A one-dimensional cluster A₃BC with contact forces

The real line holds three bosons A of mass 1, one particle B of mass 5 and one particle C of mass 3. H = Σpᵢ²/2mᵢ + Σgᵢⱼδ(xᵢ − xⱼ) over ten pairs (ħ = 1), where g(AA) = −2, g(AB) = −1, g(AC) = −2 and g(BC) = −1. Is A₃BC stable, and where is the bottom E of its spectrum?

Decimal bounds, including those on the margin of stability, are rounded outwards (lower ones down, upper ones up). Percentages come from the printed bounds.

A pair of reduced mass μ has the cusp exp(−κ|x|), with κ = −μg: κ(AA) = 2 × 1/2 = 1, κ(AB) = 1 × 5/6 = 5/6, κ(AC) = 2 × 3/4 = 3/2 and κ(BC) = 1 × 15/8 = 15/8. So A₂ is bound at −½ × 1 × 2 = −1, AB is bound at −½ × 5/6 × 1 = −5/12, AC is bound at −½ × 3/2 × 2 = −3/2 and BC is bound at −½ × 15/8 × 1 = −15/16.

Hall–Post: the internal kinetic energy is the sum of the pairs' relative ones with weights (mᵢ + mⱼ)/11, and each weight divides that pair's energy. That gives E ≥ −3 × 1/(2/11) − 3 × (5/12)/(6/11) − 3 × (3/2)/(4/11) − (15/16)/(8/11) = −12463/384 ≥ −32.4558.

Barta: E is at least the least Hψ/ψ of any positive ψ. The product ψ of the ten cusps cancels every δ, and decays in each gap at the rate a = Σκ of the pairs spanning it. With vᵢ = −∂ᵢ ln ψ/mᵢ, the ten orderings up to reflection have
ordering | a | v | Hψ/ψ = −Σ½mv² | probability
AAABC | 13/3, 20/3, 7, 51/8 | −13/3, −7/3, −1/3, 1/8, 17/8 | −911/48 | 0.0845
AAACB | 13/3, 20/3, 7, 35/8 | −13/3, −7/3, −1/3, 7/8, 7/8 | −731/48 | 0.1231
AABAC | 13/3, 20/3, 185/24, 51/8 | −13/3, −7/3, −5/24, 4/3, 17/8 | −2863/144 | 0.0767
AABCA | 13/3, 20/3, 185/24, 13/3 | −13/3, −7/3, −5/24, 9/8, 13/3 | −3385/144 | 0.1128
AACAB | 13/3, 20/3, 169/24, 35/8 | −13/3, −7/3, −1/8, 8/3, 7/8 | −845/48 | 0.1223
AACBA | 13/3, 20/3, 169/24, 13/3 | −13/3, −7/3, −1/8, 13/24, 13/3 | −3205/144 | 0.1235
ABAAC | 13/3, 169/24, 185/24, 51/8 | −13/3, −13/24, −2/3, 4/3, 17/8 | −2593/144 | 0.0726
ABACA | 13/3, 169/24, 185/24, 13/3 | −13/3, −13/24, −2/3, 9/8, 13/3 | −3115/144 | 0.1068
ACAAB | 13/3, 185/24, 169/24, 35/8 | −13/3, −9/8, 2/3, 8/3, 7/8 | −815/48 | 0.1058
BAAAC | 35/8, 169/24, 185/24, 51/8 | −7/8, −8/3, −2/3, 4/3, 17/8 | −641/48 | 0.0719
The least value, in AABCA, proves E ≥ −3385/144 ≥ −23.5070. The probabilities go as 1/Πa, and averaging with their unrounded values gives E ≤ −18.9310.

The v need not be a gradient. Squaring ∂ᵢ + mᵢvᵢ proves E ≥ −max Σ½mv² whenever the separation speeds of two neighbours, before and after their exchange, add up to at least −2g: 4 for AA, 2 for AB, 4 for AC and 2 for BC. The optimum rounds to this, with v reversed and negated in mirror images.
ordering | v | Σ½mv²
AAABC | −4.48, −2.48, −0.48, 0.29, 1.98 | 19.31645
AAACB | −4.72, −2.72, −0.72, 0.82, 1.13 | 19.29845
AABAC | −4.2, −2.2, −0.25, 0.98, 2.22 | 19.26905
AABCA | −4.05, −2.05, −0.17, 1.06, 3.82 | 19.35635
AACAB | −4.53, −2.53, −0.31, 2.15, 1.17 | 19.33855
AACBA | −4.26, −2.26, −0.12, 0.65, 3.63 | 19.2939
ABAAC | −3.93, −0.79, −0.74, 1.26, 2.45 | 19.35405
ABACA | −3.77, −0.71, −0.59, 1.27, 4.08 | 19.2833
ACAAB | −4.36, −1.48, 0.3, 2.3, 1.24 | 19.3244
BAAAC | −1.32, −2.46, −0.46, 1.54, 2.66 | 19.2868
In AACBA, for instance, AA has 2 × 2 = 4, AC has 2.14 + 1.86 = 4 with ACABA, CB has 0.77 + 1.23 = 2 with AABCA and BA has 2.98 − 0.98 = 2 with AACAB. Hence E ≥ −19.35635.

For an upper bound, let the rate in a gap depend freely on the two groups that it separates: a = 4.2 for A–A₂BC, 5.4 for B–A₃C, 6.7 for C–A₃B, 6.6 for A₂–ABC, 7.5 for AB–A₂C, 8 for AC–A₂B and 7.4 for BC–A₃.
ordering | probability | v | Σ½mv² | contacts Σga
AAABC | 0.0893 | −4.2, −2.4, −0.8, 0.14, 67/30 | 19.55 | −8.4 − 13.2 − 7.4 − 6.7 = −35.7
AAACB | 0.1108 | −4.2, −2.4, −0.8, 2/3, 1.08 | 15.60 | −8.4 − 13.2 − 14.8 − 5.4 = −41.8
AABAC | 0.0826 | −4.2, −2.4, −0.28, 1.3, 67/30 | 20.22 | −8.4 − 6.6 − 8 − 13.4 = −36.4
AABCA | 0.1318 | −4.2, −2.4, −0.28, 19/15, 4.2 | 23.12 | −8.4 − 6.6 − 8 − 8.4 = −31.4
AACAB | 0.1094 | −4.2, −2.4, −0.3, 2.1, 1.08 | 16.96 | −8.4 − 13.2 − 15 − 5.4 = −42
AACBA | 0.1406 | −4.2, −2.4, −0.3, 0.66, 4.2 | 21.74 | −8.4 − 13.2 − 7.5 − 4.2 = −33.3
ABAAC | 0.0727 | −4.2, −0.66, −0.5, 1.3, 67/30 | 18.36 | −4.2 − 7.5 − 16 − 13.4 = −41.1
ABACA | 0.1160 | −4.2, −0.66, −0.5, 19/15, 4.2 | 21.26 | −4.2 − 7.5 − 16 − 8.4 = −36.1
ACAAB | 0.0902 | −4.2, −19/15, 0.5, 2.1, 1.08 | 16.47 | −8.4 − 16 − 15 − 5.4 = −44.8
BAAAC | 0.0566 | −1.08, −2.1, −0.5, 1.3, 67/30 | 13.57 | −5.4 − 15 − 16 − 13.4 = −49.8
The unrounded entries give E ≤ −19.1158, and sums of 3, 8 and 24 such functions, with identical particles told apart and then symmetrized, give −19.1404, −19.1953 and −19.2082 (2.4 s).

Against E ≤ −19.2082, relative gaps are 69% for Hall–Post, 22% for Barta and 0.55% for the unrounded v, whose bound is −19.3131 (20 ms). Uncertified, the optimum's multipliers (and the trial state) give probability 0.156 (0.147) to AACBA, 0.154 (0.142) to AABCA and 0.128 (0.122) to ABACA, the trial state's three likeliest orderings, while ⟨δ⟩ is 2.12 (2.09) for AA, 2.34 (2.31) for AB, 2.62 (2.61) for AC and 3.22 (3.27) for BC.

The same bound on the fragments gives thresholds of at least −12.5143 for B + A₃C, at least −9.5496 for A + A₂BC, at least −7.1429 for C + A₃B, at least −5.7561 for AB + A₂C, −79/16 for BC + A₃, at least −4.7575 for A₂ + ABC and at least −3.9624 for AC + A₂B. So A₃BC is stable, by at least 6.6939, or about 35% of |E|.